Local energies for the Bose–Hubbard model on a bow tie

The bonds ⟨ij⟩ are 1–2, 1–3, 2–3, 3–4, 3–5, 4–5. N bosons have H = −Σ t(bᵢ†bⱼ + bⱼ†bᵢ) + Σ U nᵢ(nᵢ − 1)/2. Enclose the lowest eigenvalue E₀ for
  (a) N = 3; t = 3; U = 2
  (b) N = 3; t = 1; U = 8
  (c) N = 3; t = 1; U = 20 on site 3 and 1 elsewhere

Bounds are rounded outwards (lower ones down, upper ones up). Percentages come from the rounded numbers as printed.

(a) Use the symmetric wavefunction ψ of the N positions, labelled by the sites' occupations. A hop from a site with n bosons then carries a factor n. No off-diagonal element is positive, so by Perron–Frobenius some ground state is nonnegative and has every symmetry. Up to the site permutations (1 4 2 5) and (1 2), the amplitudes (with their weights) are ψ₁ on 30000 (4), ψ₂ on 21000 (12), ψ₃ on 20100 (12), ψ₄ on 20010 (24), ψ₅ on 11100 (12), ψ₆ on 11010 (24), ψ₇ on 10200 (12), ψ₈ on 10110 (24), ψ₉ on 00300 (1). The weight w counts the configurations that share an amplitude, times N!/Π nᵢ!. H is symmetric for the squared norm Σ wψ², and ⟨H⟩ = Σ wψ(Hψ)/Σ wψ². On the amplitudes, H acts as
  (Hψ)₁ = 6ψ₁ − 9ψ₂ − 9ψ₃
  (Hψ)₂ = −3ψ₁ − 4ψ₂ − 3ψ₃ − 6ψ₅
  (Hψ)₃ = −3ψ₁ − 3ψ₂ + 2ψ₃ − 6ψ₄ − 6ψ₅ − 6ψ₇
  (Hψ)₄ = −3ψ₃ − ψ₄ − 6ψ₆ − 6ψ₈
  (Hψ)₅ = −6ψ₂ − 6ψ₃ − 6ψ₆ − 6ψ₇
  (Hψ)₆ = −6ψ₄ − 3ψ₅ − 3ψ₆ − 6ψ₈
  (Hψ)₇ = −6ψ₃ − 6ψ₅ − ψ₇ − 12ψ₈ − 3ψ₉
  (Hψ)₈ = −6ψ₄ − 6ψ₆ − 6ψ₇ − 6ψ₈
  (Hψ)₉ = −36ψ₇ + 6ψ₉
The row sums are −12, −16, −22, −16, −24, −18, −28, −24, −30, so E₀ ≥ −30 (Gershgorin).

For any positive ψ, the lowest level is a weighted average of the entry-by-entry ratios Hψ/ψ, as the overlap of ψ with that nonnegative ground state shows. So the least ratio is a lower bound (Barta), while ⟨H⟩ is an upper bound. ψ = (2, 2, 3, 2, 3, 2, 4, 3, 5) gives Hψ = (−33, −41, −60, −41, −66, −45, −91, −66, −114), with ratios −16.5, −20.5, −20, −20.5, −22, −22.5, −22.75, −22, −22.8. The least gives E₀ ≥ −114/5 = −22.8, and ⟨H⟩ = (−264 − 984 − 2160 − 1968 − 2376 − 2160 − 4368 − 4752 − 570)/(16 + 48 + 108 + 96 + 108 + 96 + 192 + 216 + 25) ≤ −21.6596.

ψ = (16, 19, 29, 20, 32, 22, 45, 33, 59) gives Hψ = (−336, −403, −629, −437, −690, −480, −984, −720, −1266), with ratios of about −21, −21.21, −21.69, −21.85, −21.56, −21.82, −21.87, −21.82, −21.46. The least gives E₀ ≥ −328/15 ≥ −21.8667, and ⟨H⟩ = (−21504 − 91884 − 218892 − 209760 − 264960 − 253440 − 531360 − 570240 − 74694)/(1024 + 4332 + 10092 + 9600 + 12288 + 11616 + 24300 + 26136 + 3481) ≤ −21.7435.

Hence −21.8667 ≤ E₀ ≤ −21.7435, a gap of 0.57% of the trial energy's depth below the best unsymmetrized configuration (at 0). Numerically (uncertified) E₀ ≈ −21.7460, so the lower bound has 98% of the slack.

(b) Now
  (Hψ)₁ = 24ψ₁ − 3ψ₂ − 3ψ₃
  (Hψ)₂ = −ψ₁ + 6ψ₂ − ψ₃ − 2ψ₅
  (Hψ)₃ = −ψ₁ − ψ₂ + 8ψ₃ − 2ψ₄ − 2ψ₅ − 2ψ₇
  (Hψ)₄ = −ψ₃ + 7ψ₄ − 2ψ₆ − 2ψ₈
  (Hψ)₅ = −2ψ₂ − 2ψ₃ − 2ψ₆ − 2ψ₇
  (Hψ)₆ = −2ψ₄ − ψ₅ − ψ₆ − 2ψ₈
  (Hψ)₇ = −2ψ₃ − 2ψ₅ + 7ψ₇ − 4ψ₈ − ψ₉
  (Hψ)₈ = −2ψ₄ − 2ψ₆ − 2ψ₇ − 2ψ₈
  (Hψ)₉ = −12ψ₇ + 24ψ₉
The row sums are 18, 2, 0, 2, −8, −6, −2, −8, 12, so E₀ ≥ −8.

ψ = (1, 1, 2, 2, 4, 4, 3, 5, 2) gives Hψ = (15, −5, −4, −6, −20, −22, −13, −28, 12), with ratios of about 15, −5, −2, −3, −5, −5.5, −4.33, −5.6, 6. The least gives E₀ ≥ −28/5 = −5.6, and ⟨H⟩ = (60 − 60 − 96 − 288 − 960 − 2112 − 468 − 3360 + 24)/(4 + 12 + 48 + 96 + 192 + 384 + 108 + 600 + 4) = −1815/362 ≤ −5.0138.

ψ = (1, 3, 5, 6, 13, 15, 10, 19, 5) gives Hψ = (0, −14, −22, −31, −66, −78, −47, −100, 0), with ratios of about 0, −4.67, −4.4, −5.17, −5.08, −5.2, −4.7, −5.26, 0. The least gives E₀ ≥ −100/19 ≥ −5.2632, and ⟨H⟩ = (−504 − 1320 − 4464 − 10296 − 28080 − 5640 − 45600)/(4 + 108 + 300 + 864 + 2028 + 5400 + 1200 + 8664 + 25) ≤ −5.1580.

Hence −5.2632 ≤ E₀ ≤ −5.1580, a gap of 2.0% of the trial energy's depth below the best unsymmetrized configuration (at 0). Numerically E₀ ≈ −5.1647, so the lower bound has 94% of the slack.

(c) Now
  (Hψ)₁ = 3ψ₁ − 3ψ₂ − 3ψ₃
  (Hψ)₂ = −ψ₁ − ψ₂ − ψ₃ − 2ψ₅
  (Hψ)₃ = −ψ₁ − ψ₂ + ψ₃ − 2ψ₄ − 2ψ₅ − 2ψ₇
  (Hψ)₄ = −ψ₃ − 2ψ₆ − 2ψ₈
  (Hψ)₅ = −2ψ₂ − 2ψ₃ − 2ψ₆ − 2ψ₇
  (Hψ)₆ = −2ψ₄ − ψ₅ − ψ₆ − 2ψ₈
  (Hψ)₇ = −2ψ₃ − 2ψ₅ + 19ψ₇ − 4ψ₈ − ψ₉
  (Hψ)₈ = −2ψ₄ − 2ψ₆ − 2ψ₇ − 2ψ₈
  (Hψ)₉ = −12ψ₇ + 60ψ₉
The row sums are −3, −5, −7, −5, −8, −6, 10, −8, 48, so E₀ ≥ −8.

ψ = (3, 4, 5, 5, 6, 6, 2, 6, 1) gives Hψ = (−18, −24, −28, −29, −34, −34, −9, −38, 36), with ratios of about −6, −6, −5.6, −5.8, −5.67, −5.67, −4.5, −6.33, 36. The least gives E₀ ≥ −19/3 ≥ −6.3334, and ⟨H⟩ = (−216 − 1152 − 1680 − 3480 − 2448 − 4896 − 216 − 5472 + 36)/(36 + 192 + 300 + 600 + 432 + 864 + 48 + 864 + 1) ≤ −5.8507.

ψ = (4, 5, 6, 6, 7, 7, 3, 8, 1) gives Hψ = (−21, −29, −35, −36, −42, −42, −2, −48, 24), with ratios of about −5.25, −5.8, −5.83, −6, −6, −6, −0.67, −6, 24. The least gives E₀ ≥ −6, and ⟨H⟩ = (−336 − 1740 − 2520 − 5184 − 3528 − 7056 − 72 − 9216 + 24)/(64 + 300 + 432 + 864 + 588 + 1176 + 108 + 1536 + 1) ≤ −5.8449.

Hence −6 ≤ E₀ ≤ −5.8507, a gap of 2.6% of the trial energy's depth below the best unsymmetrized configuration (at 0). Numerically E₀ ≈ −5.8771, so the lower bound has 82% of the slack.